From DQG towards DQG+T1+T2, one inequality at a time: borylacetylene (H₂BCCH) with C1–C2 at 2.1 Å, (8e, 8o)

The model geometry is planar C2v, with these bond lengths in Å: C1–C2 1.22; B–C2 1.51; C1–H1 1.07; B–H2, B–H3 1.20. Angles: C2–C1–H1 180°, C1–C2–B 180°, H2–B–C2 120°. From there C1–C2 is set to 2.1 Å, the pieces moving rigidly. H is the Coulomb Hamiltonian of 8 electrons in the 8 natural orbitals of a ¹A₁ CASSCF/cc-pVDZ solution, with 6 inner orbitals (5 a₁, 1 b₂) kept full. This finite model is defined by its integrals in double precision, and its lower bounds say nothing about the continuum.

Orbitals (C2v labels; main atomic weights):
1 (a₁): σ(C1–H1); H1 1s 40%, C1 2s 39%
2 (a₁): σ(C1–C2); C2 2p 32%, C1 2p 28%, C1 2s 23%
3 (b₂): in-plane π(C1–C2); C1 2p 51%, C2 2p 46%
4 (b₁): π(C1–C2); C2 2p 46%, C1 2p 45%
5 (b₁): π*(C1–C2); C1 2p 55%, C2 2p 38%
6 (b₂): in-plane π*(C1–C2); C1 2p 49%, C2 2p 48%
7 (a₁): σ*(C1–C2); C2 2p 30%, C1 2s 24%, C1 2p 20%
8 (a₁): σ*(C1–H1); H1 1s 54%, C1 2p 31%

The determinant Φ with occupations |22220000⟩ lies at −101.5929 hartree. E is H's lowest singlet eigenvalue, in millihartree (mEh) from there, and −E will be called the correlation energy. Starting from the DQG lower bound, how much does each short violated inequality of type T1 or T2 buy?

Energy bounds are rounded outwards (lower ones down, upper ones up). The gaps and percentages that follow come from the printed numbers.

⟨H⟩ is linear in the one- and two-electron density matrices (the moments), so its minimum under conditions that every state obeys is a lower bound, here certified in interval arithmetic. The minimizing moments are called the optimum. With annihilators a, occupations n = a†a and their total N, ⟨B†B⟩ ≥ 0 for any linear combination B of monomials aa (D), a†a† (Q) or a†a (G). For aaa (T1) or a†aa (T2), the three-electron terms cancel in ⟨B†B + BB†⟩ ≥ 0. The moments are spin-invariant, and obey the sum rules ⟨X(N − 8)⟩ = ⟨XS_z⟩ = 0 for X = 1 or a†a.

Full CI (492 ¹A₁ functions) gives a state Ψ with the leading weights |22220000⟩ 0.443, |22111100⟩ 0.118, |22202000⟩ 0.114, |22020200⟩ 0.106, |22002200⟩ 0.042, |21120110⟩ 0.039 and occupations 1.977, 1.786, 1.447, 1.433, 0.565, 0.548, 0.223, 0.019. With such a weight, Φ may lie well above the Hartree–Fock determinant, which would make relative gaps look smaller. Ψ proves E ≤ −332.59 and is numerically exact, so a lower bound's gap to that is its own slack. DQG gives E ≥ −360.9, a gap of 8.5% of the correlation energy, and DQG+T1+T2 gives E ≥ −336.37 (1.1%, in 1.8 s). Each step below finds a few monomials that expose a violation in the last optimum, imposes the condition on all their combinations (a small block of its matrix), and minimizes again. Progress is given as a share of the way from DQG to DQG+T1+T2. Moments are uncertified, and those of the DQG optimum include the occupations 1.964, 1.805, 1.452, 1.463, 0.543, 0.502, 0.242, 0.030.

Step 1. The optimum violates T1 on orbitals 3 [in-plane π(C1–C2)], 6 [in-plane π*(C1–C2)] and 7 [σ*(C1–C2)]. Take B₁ = a₇↓a₇↑a₆↑ and B₂ = a₆↑a₃↓a₃↑ (braces are anticommutators).
rounded mean of | Ψ | DQG
{B₁†, B₁} = n₆↑n₇↑n₇↓ + (1−n₆↑)(1−n₇↑)(1−n₇↓) = 1 − n₆↑ − n₇↑ − n₇↓ + n₆↑n₇↑ + n₆↑n₇↓ + n₇↑n₇↓ | 0.642 | 0.702
{B₂†, B₂} = n₃↑n₃↓n₆↑ + (1−n₃↑)(1−n₃↓)(1−n₆↑) | 0.003 | −0.006
{B₁†, B₂} = [n₆↑ + (1−n₆↑)]a†₇↑a†₇↓a₃↓a₃↑ = a†₇↑a†₇↓a₃↓a₃↑ | −0.038 | −0.106
The last column's −0.006 for B₂ is already impossible, and the cross term makes it worse. For B = B₁ + 4B₂, ⟨B†B + BB†⟩ = 0.702 − 16×0.006 − 8×0.106 = −0.242, against 0.386 in Ψ. Then E ≥ −360.4, up by 0.5, and 2.0% of the way.

Step 2. The optimum violates T1 on orbitals 2 [σ(C1–C2)], 3 [in-plane π(C1–C2)], 4 [π(C1–C2)], 5 [π*(C1–C2)] and 7 [σ*(C1–C2)]. Take B₁ = a₅↑a₄↑a₃↑ and B₂ = a₇↑a₃↑a₂↑.
rounded mean of | Ψ | after step 1
{B₁†, B₁} = n₃↑n₄↑n₅↑ + (1−n₃↑)(1−n₄↑)(1−n₅↑) = 1 − n₃↑ − n₄↑ − n₅↑ + n₃↑n₄↑ + n₃↑n₅↑ + n₄↑n₅↑ | 0.017 | 0.010
{B₂†, B₂} = n₂↑n₃↑n₇↑ + (1−n₂↑)(1−n₃↑)(1−n₇↑) | 0.018 | 0.001
{B₁†, B₂} = −[n₃↑ + (1−n₃↑)]a†₄↑a†₅↑a₇↑a₂↑ = −a†₄↑a†₅↑a₇↑a₂↑ | 0.005 | 0.017
In the last column the cross term's size exceeds the Cauchy–Schwarz limit √(0.010×0.001) = 0.003. For B = B₁ − B₂, ⟨B†B + BB†⟩ = 0.010 + 0.001 − 2×0.017 = −0.023, against 0.025 in Ψ. Then E ≥ −360.2, up by 0.2, and 2.9% of the way.

Step 3. The optimum violates T1 on orbitals 2 [σ(C1–C2)], 3 [in-plane π(C1–C2)], 4 [π(C1–C2)], 6 [in-plane π*(C1–C2)] and 7 [σ*(C1–C2)]. Take B₁ = a₇↑a₄↑a₂↑ and B₂ = a₆↑a₄↑a₃↑.
rounded mean of | Ψ | after step 2
{B₁†, B₁} = n₂↑n₄↑n₇↑ + (1−n₂↑)(1−n₄↑)(1−n₇↑) = 1 − n₂↑ − n₄↑ − n₇↑ + n₂↑n₄↑ + n₂↑n₇↑ + n₄↑n₇↑ | 0.020 | 0.008
{B₂†, B₂} = n₃↑n₄↑n₆↑ + (1−n₃↑)(1−n₄↑)(1−n₆↑) | 0.018 | 0.007
{B₁†, B₂} = [n₄↑ + (1−n₄↑)]a†₂↑a†₇↑a₆↑a₃↑ = a†₂↑a†₇↑a₆↑a₃↑ | 0.007 | 0.018
In the last column the cross term's size exceeds the Cauchy–Schwarz limit √(0.008×0.007) = 0.007. For B = B₁ − B₂, ⟨B†B + BB†⟩ = 0.008 + 0.007 − 2×0.018 = −0.021, against 0.024 in Ψ. Then E ≥ −359.9, up by 0.3, and 4.1% of the way.

Step 4. The optimum violates T1 on orbitals 2 [σ(C1–C2)], 3 [in-plane π(C1–C2)], 6 [in-plane π*(C1–C2)] and 7 [σ*(C1–C2)]. Take B₁ = a₇↑a₃↓a₃↑, B₂ = a₆↑a₃↓a₂↑ and B₃ = a₆↓a₃↑a₂↑.
rounded mean of | Ψ | after step 3
{B₁†, B₁} = n₃↑n₃↓n₇↑ + (1−n₃↑)(1−n₃↓)(1−n₇↑) = 1 − n₃↑ − n₃↓ − n₇↑ + n₃↑n₃↓ + n₃↑n₇↑ + n₃↓n₇↑ | 0.206 | 0.178
{B₂†, B₂} = n₂↑n₃↓n₆↑ + (1−n₂↑)(1−n₃↓)(1−n₆↑) | 0.045 | 0.055
{B₃†, B₃} = n₂↑n₃↑n₆↓ + (1−n₂↑)(1−n₃↑)(1−n₆↓) | 0.025 | 0.012
{B₁†, B₂} = [n₃↓ + (1−n₃↓)]a†₃↑a†₇↑a₆↑a₂↑ = a†₃↑a†₇↑a₆↑a₂↑ | 0.072 | 0.083
{B₁†, B₃} = −[n₃↑ + (1−n₃↑)]a†₃↓a†₇↑a₆↓a₂↑ = −a†₃↓a†₇↑a₆↓a₂↑ | 0.022 | −0.010
{B₂†, B₃} = [n₂↑ + (1−n₂↑)]a†₃↓a†₆↑a₆↓a₃↑ = a†₃↓a†₆↑a₆↓a₃↑ | 0.023 | 0.026
For B = B₁ − 2B₂ + 2B₃, the last column gives ⟨B†B + BB†⟩ = 0.178 + 4×0.055 + 4×0.012 − 4×0.083 − 4×0.010 − 8×0.026 = −0.134, against 0.102 in Ψ. Then E ≥ −359.7, up by 0.2, and 4.9% of the way.

Step 5. The optimum violates T1 on orbitals 4 [π(C1–C2)], 5 [π*(C1–C2)] and 7 [σ*(C1–C2)]. Take B₁ = a₇↓a₇↑a₅↑ and B₂ = a₅↑a₄↓a₄↑.
rounded mean of | Ψ | after step 4
{B₁†, B₁} = n₅↑n₇↑n₇↓ + (1−n₅↑)(1−n₇↑)(1−n₇↓) = 1 − n₅↑ − n₇↑ − n₇↓ + n₅↑n₇↑ + n₅↑n₇↓ + n₇↑n₇↓ | 0.634 | 0.680
{B₂†, B₂} = n₄↑n₄↓n₅↑ + (1−n₄↑)(1−n₄↓)(1−n₅↑) | 0.002 | −0.001
{B₁†, B₂} = [n₅↑ + (1−n₅↑)]a†₇↑a†₇↓a₄↓a₄↑ = a†₇↑a†₇↓a₄↓a₄↑ | −0.025 | −0.071
The last column's −0.001 for B₂ is already impossible, and the cross term makes it worse. For B = B₁ + 6B₂, ⟨B†B + BB†⟩ = 0.680 − 36×0.001 − 12×0.071 = −0.208, against 0.406 in Ψ. Then E ≥ −359.6, up by 0.1, and 5.3% of the way.

Step 6. The optimum violates T1 on orbitals 1 [σ(C1–H1)], 2 [σ(C1–C2)], 7 [σ*(C1–C2)] and 8 [σ*(C1–H1)]. Take B₁ = a₈↑a₇↑a₂↑ and B₂ = a₈↑a₇↑a₁↑.
rounded mean of | Ψ | after step 5
{B₁†, B₁} = n₂↑n₇↑n₈↑ + (1−n₂↑)(1−n₇↑)(1−n₈↑) = 1 − n₂↑ − n₇↑ − n₈↑ + n₂↑n₇↑ + n₂↑n₈↑ + n₇↑n₈↑ | 0.032 | 0.003
{B₂†, B₂} = n₁↑n₇↑n₈↑ + (1−n₁↑)(1−n₇↑)(1−n₈↑) | 0.002 | −0.002
{B₁†, B₂} = [n₇↑n₈↑ − (1−n₇↑)(1−n₈↑)]a†₂↑a₁↑ = −(1 − n₇↑ − n₈↑)a†₂↑a₁↑ | −0.003 | −0.007
The last column's −0.002 for B₂ is already impossible, and the cross term makes it worse. For B = B₁ + B₂, ⟨B†B + BB†⟩ = 0.003 − 0.002 − 2×0.007 = −0.013, against 0.028 in Ψ. Then E ≥ −359.1, up by 0.5, and 7.3% of the way.

Step 7. The optimum violates T2 on orbitals 2 [σ(C1–C2)], 3 [in-plane π(C1–C2)] and 4 [π(C1–C2)]. Take B₁ = a†₄↓a₄↑a₃↑ and B₂ = a†₂↓a₃↑a₂↑.
rounded mean of | Ψ | after step 6
{B₁†, B₁} = n₃↑n₄↑(1−n₄↓) + (1−n₃↑)(1−n₄↑)n₄↓ = n₄↓ + n₃↑n₄↑ − n₃↑n₄↓ − n₄↑n₄↓ | 0.038 | 0.038
{B₂†, B₂} = n₂↑(1−n₂↓)n₃↑ + (1−n₂↑)n₂↓(1−n₃↑) | 0.029 | 0.011
{B₁†, B₂} = −[n₃↑ + (1−n₃↑)]a†₂↓a†₄↑a₄↓a₂↑ = −a†₂↓a†₄↑a₄↓a₂↑ | 0.025 | 0.027
In the last column the cross term's size exceeds the Cauchy–Schwarz limit √(0.038×0.011) = 0.020. For B = B₁ − 2B₂, ⟨B†B + BB†⟩ = 0.038 + 4×0.011 − 4×0.027 = −0.026, against 0.054 in Ψ. Then E ≥ −358.6, up by 0.5, and 9.4% of the way.

Step 8. The optimum violates T1 on orbitals 3 [in-plane π(C1–C2)], 6 [in-plane π*(C1–C2)] and 7 [σ*(C1–C2)]. Take B₁ = a₇↓a₇↑a₃↑ and B₂ = a₆↓a₆↑a₃↑.
rounded mean of | Ψ | after step 7
{B₁†, B₁} = n₃↑n₇↑n₇↓ + (1−n₃↑)(1−n₇↑)(1−n₇↓) = 1 − n₃↑ − n₇↑ − n₇↓ + n₃↑n₇↑ + n₃↑n₇↓ + n₇↑n₇↓ | 0.243 | 0.232
{B₂†, B₂} = n₃↑n₆↑n₆↓ + (1−n₃↑)(1−n₆↑)(1−n₆↓) | 0.003 | 0.001
{B₁†, B₂} = [n₃↑ + (1−n₃↑)]a†₇↑a†₇↓a₆↓a₆↑ = a†₇↑a†₇↓a₆↓a₆↑ | 0.021 | 0.040
In the last column the cross term's size exceeds the Cauchy–Schwarz limit √(0.232×0.001) = 0.015. For B = B₁ − 4B₂, ⟨B†B + BB†⟩ = 0.232 + 16×0.001 − 8×0.040 = −0.072, against 0.123 in Ψ. Then E ≥ −358.5, up by 0.1, and 9.8% of the way.

Some later steps, taken in the same way:
step | type | the block's lowest eigenvalue | E ≥ | of the way | gap over −E
10 | T1 | −0.0077 | −357.6 | 13% | 7.5%
15 | T1 | −0.0031 | −357.3 | 15% | 7.4%
20 | T2 | −0.0056 | −356.9 | 16% | 7.3%
30 | T1 | −0.0019 | −356.4 | 18% | 7.2%
40 | T2 | −0.0019 | −355.7 | 21% | 6.9%

At step 10, withdrawing the block of step 1, 2, 3, 4, 5, 6, 7 or 8 would cost 0.4, 0.3, under 0.1, under 0.1, under 0.1, 0.4, 0.5 or under 0.1 mEh. After step 40, the whole matrices still have an eigenvalue of −0.020 in T1 and −0.035 in T2.